Certified bond orders and charges of tropone in the Pariser–Parr–Pople model

The molecule is C₇H₆O, with the SMILES O=C1C=CC=CC=C1. Its eight heavy atoms, numbered in that order, have one π orbital each, and the eight bonds are 1–2–…–8 and 2–8. The Hamiltonian is H = −t Σ hᵢⱼ + Σ εᵢnᵢ + U Σ nᵢ↑nᵢ↓ + Σ Vᵢⱼ(nᵢ − 1)(nⱼ − 1), where hᵢⱼ = Σσ (c†ᵢσ cⱼσ + h.c.) hops along a bond. Here t = 2.4 eV and U = 11.26 eV. The site energy εᵢ is −4 eV on oxygen 1, and 0 elsewhere. The geometry is idealized as flat, with bonds of 1.4 Å, regular rings and radial bonds from the rings. The last sum has each pair of atoms once. At r Å apart, Vᵢⱼ is Ohno's form U/√(1 + (Ur/14.4)²) rounded to 0.01 eV, which at the shortest distances gives 7.59 eV at 1.40 Å, 5.35 eV at 2.37 Å and 5.09 eV at 2.523 Å.

Consider the lowest state of this finite lattice model with eight π electrons and total spin S = Sᶻ = 0, or the equal mixture if there are several. We bound its expectation values of 12 local operators X, such as h₃₄, n₁, n₂↑n₂↓ and S₃·S₄. A bond's order is ⟨hᵢⱼ⟩/2.

Bounds are rounded outwards (lower ones down, upper ones up, after a tiny safety margin that can shift even round values). Ratios and percentages come from the printed numbers.

The Hückel levels are −5.805, −4.263, −2.993, −2.240, 1.068, 1.372, 4.325 and 4.537 eV, so eight free electrons close a shell below a gap of 3.308 eV. Atom by atom, the frontier orbitals are (0.49, −0.36, −0.41, −0.03, 0.39, 0.39, −0.03, −0.41) at −2.240 eV and (0, 0, 0.52, −0.23, −0.42, 0.42, 0.23, −0.52) at 1.068 eV. A Lanczos vector of spin 0 over 4900 determinants shows that the lowest singlet has ⟨H⟩ ≤ −22.0513 eV, against −20.9433 eV for the best determinant found, a correlation energy of 1.1080 eV. So that singlet's ⟨X⟩ lies between the least and greatest values over all moments that obey its ceiling on ⟨H⟩, make ⟨A†B⟩ a positive semidefinite matrix, and have ⟨A†Z⟩ = 0 for Z = Σnᵢ − 8 and the total Sᶻ and S⁺. They are also invariant under spin rotations and the symmetry (3↔8, 4↔7, 5↔6). A and B run over 1, cᵢσ, nᵢ, nᵢ↑nᵢ↓, cᵢ↑cᵢ↓ and the spins Sᵢ and the families below, together with adjoints, spin-rotated images and i ↔ j.

level | added | moments | ⟨H⟩ ≥ | room under the ceiling | room/correlation energy | seconds for all X
1 | nᵢ↓cᵢ↑ on the 8 atoms | 164 | −24.9734 | 2.9221 | 264% | 1.2
2 | c†c and cc on all 28 pairs (the D, Q and G conditions); Sᶻᵢcⱼ↑ + S⁻ᵢcⱼ↓ on the 8 bonds | 833 | −22.2746 | 0.2233 | 20% | 33
3 | nᵢcⱼ↑ on the 8 bonds; c†ⱼ↓cᵢ↑cᵢ↓ on the 8 bonds; Sᶻᵢcₖ↑ + S⁻ᵢcₖ↓ on the 9 pairs i, k two bonds apart | 1661 | −22.2235 | 0.1722 | 16% | 110
4 | stationarity conditions, ⟨[H, A†B]⟩ = 0, true of any eigenstate, for A and B of the form cᵢ↑ or nᵢ↓cᵢ↑ | 1703 | −22.2231 | 0.1718 | 16% | 110

Each end of each interval on ⟨X⟩ has its own verified certificate.

X | free electrons | level 1 | level 2 | level 3 | level 4 | symmetry-averaged trial state
h₁₂ | 0.845 | [−0.30, 1.99] | [1.06, 1.64] | [1.111, 1.611] | [1.269, 1.460] | 1.406
h₂₃ | 1.145 | [−0.02, 1.41] | [0.61, 1.04] | [0.640, 1.016] | [0.754, 0.911] | 0.822
h₃₄ | 1.370 | [0.29, 1.96] | [1.19, 1.67] | [1.236, 1.652] | [1.317, 1.580] | 1.498
h₄₅ | 1.229 | [0.01, 1.92] | [0.70, 1.32] | [0.741, 1.279] | [0.870, 1.160] | 0.999
h₅₆ | 1.347 | [−0.27, 2.00] | [1.05, 1.70] | [1.113, 1.671] | [1.215, 1.573] | 1.449
h₃₄ − h₂₃ | 0.225 | [−0.96, 1.81] | [0.22, 1.01] | [0.281, 0.962] | [0.459, 0.782] | 0.676
n₁ | 1.842 | [0.69, 2.01] | [1.28, 1.74] | [1.321, 1.715] | [1.418, 1.608] | 1.531
n₂ | 0.806 | [0.13, 1.59] | [0.55, 0.99] | [0.573, 0.955] | [0.702, 0.838] | 0.745
n₁↑n₁↓ | 0.849 | [−0.01, 1.01] | [0.32, 0.74] | [0.361, 0.722] | [0.428, 0.645] | 0.554
n₂↑n₂↓ | 0.162 | [−0.01, 0.67] | [0.038, 0.230] | [0.049, 0.217] | [0.072, 0.183] | 0.116
S₂·S₃ | −0.123 | [−0.66, 0.66] | [−0.174, −0.017] | [−0.154, −0.028] | [−0.146, −0.034] | −0.079
S₃·S₄ | −0.176 | [−0.67, 0.67] | [−0.42, −0.20] | [−0.400, −0.219] | [−0.384, −0.236] | −0.313

Level 2 proves that bond 3–4 has a higher order than 2–3, that the interaction lowers ⟨S₃·S₄⟩, that atom 1 has a negative π charge and that atom 2 has a positive π charge. No level proves that the interaction lowers ⟨n₂↑n₂↓⟩, as in the trial state. Subtracting level 4's intervals of h₃₄ and h₂₃ would give [0.406, 0.826], 1.30 times as wide as bounding the difference itself. Stationarity narrows the intervals by 11% for S₂·S₃ up to 64% for n₂.

A worse trial state raises the ceiling. At level 3 the interval for h₂₃ then grows like this:

ceiling raised by | room | interval | width/√room
0 | 0.1722 | [0.640, 1.016] | 0.91
0.2 | 0.3722 | [0.538, 1.090] | 0.90
0.5 | 0.6722 | [0.422, 1.162] | 0.90
3 | 3.1722 | [−0.167, 1.387] | 0.87

From the first row to the third, the width goes as the room to the power 0.50, near the ½ expected if the least energy at fixed ⟨X⟩ is quadratic in ⟨X⟩.